Bottom of the lowest band, from local energies, in a hexagonal lattice with space group P6₃mc

A particle in the infinite continuum has H = −∇² + V, where

V = −0.2 C₁ − 0.2 C₂ − 0.2 C₃
C₁ = cos x + cos y + cos(x − y)
C₂ = [sin x − sin y − sin(x − y)] sin z
C₃ = sin 2z

The coordinates are the phases bᵢ·r of the cell's reciprocal basis, so ∇² = ∂x² + ∂x∂y + ∂y² + 0.5∂z², with energies in units of ħ²b₁²/2m. Reciprocal vectors G = (h, j, l) have integer entries, and |G|² = h² + hj + j² + 0.5l². Bound the least energy E₀, which is measured from V's mean.

Bounds and percentage ranges are rounded outwards (lower limits down, upper ones up). Percentages come from the printed numbers.

Term by term V ≥ −(0.2×3 + 0.2×3 + 0.2×1) = −1.4, and subdividing the cell proves V ≥ v = −0.801. To improve on E₀ ≥ −0.801, write H = (∇ + ∇S)†·(∇ + ∇S) + ε, with S real and periodic. Here ε = V + ∇²S − |∇S|² is the local energy of exp(−S). The first term is nonnegative and annihilates exp(−S), so min ε ≤ E₀ ≤ max ε (Barta).

Build S from C₁, C₂ and C₃. Each symmetrized wave C below has −∇²C = tC, so its coefficient in ∇Cᵢ·∇Cⱼ is that in CᵢCⱼ times (tᵢ + tⱼ − t)/2.

wave | t | size at most
C₁ | 1 | 3
C₂ | 1.5 | 3
C₃ | 2 | 1
C₄ = [sin x − sin y − sin(x − y)] cos z | 1.5 | 3
C₅ = cos 2z | 2 | 1
C₆ = cos(2x − y) + cos(x − 2y) + cos(x + y) | 3 | 3
C₇ = [cos x + cos y + cos(x − y)] cos 2z | 3 | 3
C₈ = [cos x + cos y + cos(x − y)] sin 2z | 3 | 3
C₉ = cos 2x + cos 2y + cos(2x − 2y) | 4 | 3
C₁₀ = [sin 2x − sin 2y − sin(2x − 2y)] sin z | 4.5 | 3
C₁₁ = [cos(2x − y) + cos(x − 2y) + cos(x + y)] cos 2z | 5 | 3
C₁₂ = [sin x − sin y − sin(x − y)] cos 3z | 5.5 | 3
C₁₃ = [cos 2x + cos 2y + cos(2x − 2y)] cos 2z | 6 | 3
C₁₄ = cos 4z | 8 | 1

C₁² = 3/2 + C₁ + C₆ + (1/2) C₉, so |∇C₁|² = 3/2 + (1/2) C₁ − (1/2) C₆ − (1/2) C₉
C₁C₂ = −C₂ + (1/2) C₁₀, so ∇C₁·∇C₂ = −(1/2) C₂ − (1/2) C₁₀
C₁C₃ = C₈, so ∇C₁·∇C₃ = 0
C₂² = 3/4 − (1/2) C₁ − (3/4) C₅ + (1/2) C₆ + (1/2) C₇ − (1/4) C₉ − (1/2) C₁₁ + (1/4) C₁₃, so |∇C₂|² = 9/8 − (1/2) C₁ − (3/8) C₅ + (1/8) C₉ + (1/2) C₁₁ − (3/8) C₁₃
C₂C₃ = (1/2) C₄ − (1/2) C₁₂, so ∇C₂·∇C₃ = (1/2) C₄ + (1/2) C₁₂
C₃² = 1/2 − (1/2) C₁₄, so |∇C₃|² = 1 + C₁₄

For S = s₁C₁ + s₂C₂ + s₃C₃, ε has mean −1.5 s₁² − 1.125 s₂² − s₃², and its terms include C₁ times −0.2 − s₁ − 0.5 s₁² + 0.5 s₂², C₂ times −0.2 − 1.5 s₂ + s₁s₂ and C₃ times −0.2 − 2 s₃.

The coefficients −0.2, −2/15 and −0.1 would make ∇²S cancel V. Tuned for a term-by-term estimate, S = −0.21 C₁ − 0.12 C₂ − 0.1 C₃ gives
ε = −0.09235 − 0.00485 C₁ + 0.0052 C₂ − 0.012 C₄ + 0.0054 C₅ + 0.02205 C₆ + 0.02025 C₉ + 0.0252 C₁₀ − 0.0072 C₁₁ − 0.012 C₁₂ + 0.0054 C₁₃ − 0.01 C₁₄.
The waves add up to at most 0.35785 in size, so E₀ ≥ −0.4502.

Tuned for the true minimum, S = −0.17 C₁ − 0.087 C₂ − 0.096 C₃ gives
ε = −0.061081125 − 0.0406655 C₁ − 0.05471 C₂ − 0.008 C₃ − 0.008352 C₄ + 0.002838375 C₅ + 0.01445 C₆ + 0.013503875 C₉ + 0.01479 C₁₀ − 0.0037845 C₁₁ − 0.008352 C₁₂ + 0.002838375 C₁₃ − 0.009216 C₁₄.
At (0, π/2, π/2), ε ≈ −0.1427, and subdivision proves −0.1583 ≤ ε ≤ 0.218 everywhere.

Since min ε is concave in S, it can be maximized numerically, and then proved by subdivision. The listed waves join S in order of their terms' sizes in the last ε above. The shortfall is measured from the upper end of −0.09009 ≤ E₀ ≤ −0.09008, which Ritz's method and a Schur complement give in 742 fully symmetric functions (the ground state is positive, so it has that symmetry).

waves in S | rounded coefficients of C₁, C₂, C₃ | E₀ ≥ | relative shortfall | time
C₁, C₂ and C₃ | −0.17, −0.087, −0.096 | −0.1577 | 75% | 91 ms
+ C₆, C₁₀ | −0.18, −0.10, −0.096 | −0.1369 | 52% | 0.2 s
+ C₄, C₉, C₁₂ | −0.20, −0.11, −0.096 | −0.1131 | 26% | 0.5 s
+ C₅, C₇, C₈, C₁₁, C₁₃, C₁₄ | −0.20, −0.11, −0.100 | −0.1004 | 11% | 0.6 s
+ 14 more from the previous row's ε | −0.21, −0.11, −0.100 | −0.0930 | 3.2% | 0.8 s

Add one wave to C₁, C₂ and C₃ and optimize again, for six of the eleven others. C₉ with a rounded coefficient of 0.0052 gives E₀ ≥ −0.1324 (removing 37% of the shortfall) and C₁₀ with 0.00083 gives −0.1508 (10%). C₄, C₆, C₁₁ and C₁₂ each remove little or nothing.

Second-order perturbation theory gives −0.2²×(3/2)/1 − 0.2²×(3/4)/1.5 − 0.2²×(1/2)/2 ≈ −0.09000, which is provably too high, by 0.088% to 0.100% of |E₀|.